The Hartree–Fock weight in PO₂⁻, from energy moments

PO₂⁻ lies in the yz plane, with z pointing from P along the bisector of its two equal bonds. It has P–O = 1.53 Å and ∠OPO = 118°. Ĥ is the Coulomb Hamiltonian of 10 electrons (22 more are frozen) in 9 orbitals: 7a₁² 2b₁² 5b₂² 1a₂² 8a₁² of Hartree–Fock (RHF) in aug-cc-pVDZ, and the span of their 4 most occupied MP2 natural virtuals. Its rounded integrals define a finite-basis problem, not the continuum one. Energies are in mEh, with totals counted from E(RHF) = −490.545 Eh. The Fock levels are 7a₁ −340 (70% on O), 2b₁ −315 (67% on O), 5b₂ −238 (99% on O), 1a₂ −227 (100% on O), 8a₁ −161 (52% on O), 3b₁ 467 (61% on P), 6b₂ 796, 9a₁ 833 and 2a₂ 1052. Percentages are uncertified weights of orbitals on sets of like atoms and, below, of vectors in excitations i → a of the RHF determinant (only the largest are listed).

ψ is the lowest of 1368 ¹A₁ states (in C₂v), with energy E₀. Bound w = |⟨Φ|ψ⟩|², for the RHF determinant Φ, from its Lanczos coefficients a_k (diagonal) and b_k, which encode its energy moments, and a sharp floor under the second level. Bounds are rounded outwards. Widths are taken from the printed bounds; other table entries, intermediate steps and diagnostics use unrounded values.

As exceptions, (V/D)², the share of the variance and the share of the slack come from the printed numbers.

The second ¹A₁ level (70% 2b₁ → 3b₁), rounded down, is β = 357. A verified Cholesky factorization of Ĥ − β plus a rank-one term proves that only ψ lies below it (this step needs the whole matrix, and is not timed below). So w is Φ's whole weight below 357. These are the heaviest excitations in ψ, each with the norm V and mean energy D of its part of ĤΦ, and the first-order weight (V/D)² (all uncertified):
excitation | coupling V | energy D | (V/D)² | weight in ψ
1a₂² → 3b₁² | 107 | 874 | 0.015 | 0.010
5b₂ 1a₂ → 3b₁ 9a₁ | 163 | 1364 | 0.014 | 0.0093
2b₁ 1a₂ → 3b₁ 2a₂ | 141 | 1771 | 0.0063 | 0.0079
2b₁² → 3b₁² | 88 | 986 | 0.0080 | 0.0051
1a₂ 8a₁ → 3b₁ 6b₂ | 109 | 1221 | 0.0080 | 0.0043

Their V² make up 40% of the variance, b₁² = 439.52². With a₁ = 0, Cantelli's inequality gives w ≥ 357²/(357² + 439.52²) ≈ 0.397. Next, a₂ = 1824.09, so the Ritz values are 912.045 ∓ √(912.045² + 439.52²) = −100.38 and 1924.47. As E₀ is below the first, averaging (Ĥ − 1924.47)² in Φ gives w ≤ (439.52² + 1924.47²)/2024.85² ≈ 0.951 (Gauss). For the other side, the pivots of the Lanczos matrix minus β start from d₁ = −357, with d₂ = 1824.09 − 357 + 439.52²/357 = 2008.2. Closing the chain with a* = β + b₂²/d₂ = 357 + 719.82²/2008.2 = 615.0 makes β an eigenvalue, with the levels −149.1, 357 and 2231.2 (Gauss–Radau) and the lowest eigenvector (1, −0.3393, 0.3197). No spectrum with these moments has less weight below β (Chebyshev–Markov–Stieltjes), so w ≥ 1/(1 + 0.3393² + 0.3197²) ≈ 0.821.

Repeating this for 9 steps (6 ms to find a_k and b_k), the lowest levels also enclose E₀ (Lehmann, Ritz). The last column uses the uncertified w = 0.92995:
k | a_k | b_k | d_k | a* | E₀ ≥ | E₀ ≤ | w ≥ | w ≤ | width/(1 − w)
1 | 0 | 440 | −357 | −184 | −541.2 | 0 | 0.397 | 1 | 8.6
2 | 1824 | 720 | 2008 | 615 | −149.2 | −100.3 | 0.821 | 0.951 | 1.9
3 | 2920 | 1185 | 2305 | 966 | −117.5 | −109.5 | 0.910 | 0.939 | 0.41
4 | 2804 | 1593 | 1837 | 1739 | −114.1 | −111.5 | 0.923 | 0.935 | 0.17
5 | 3466 | 1419 | 1727 | 1523 | −113.06 | −112.30 | 0.9277 | 0.9318 | 0.059
6 | 3582 | 1806 | 2059 | 1941 | −112.79 | −112.52 | 0.9292 | 0.9309 | 0.024
7 | 3656 | 1696 | 1715 | 2035 | −112.710 | −112.614 | 0.92969 | 0.93039 | 0.010
8 | 3906 | 1967 | 1872 | 2425 | −112.687 | −112.648 | 0.92986 | 0.93017 | 0.0044
9 | 4338 | 2078 | 1913 | 2613 | −112.679 | −112.663 | 0.92992 | 0.93006 | 0.0020

At k = 3, 69% of the slack is in the lower bound, whose spectrum puts 0.038 at 357. The true second level has 0.0030, and the heaviest excited levels have 0.0056 at 1521 (8.3% 2b₁ 5b₂ → 9a₁ 2a₂), 0.0033 at 1556 (8.4% 7a₁ 5b₂ 1a₂ → 3b₁ 9a₁²) and 0.0037 at 1819 (4.9% 2b₁ 5b₂ → 9a₁ 2a₂), uncertified. Lowering β to 122 or −19 would leave w ≥ 0.852 or 0.595. Knowing E₀ = −112.68 would give Eckart's w ≥ 357/469.68 ≈ 0.760, and Gordon's w ≤ 1/(1 + (112.68/439.52)²) ≈ 0.939, and then [0.914, 0.933] at k = 2, [0.9272, 0.9310] at k = 3 and [0.9290, 0.9304] at k = 4.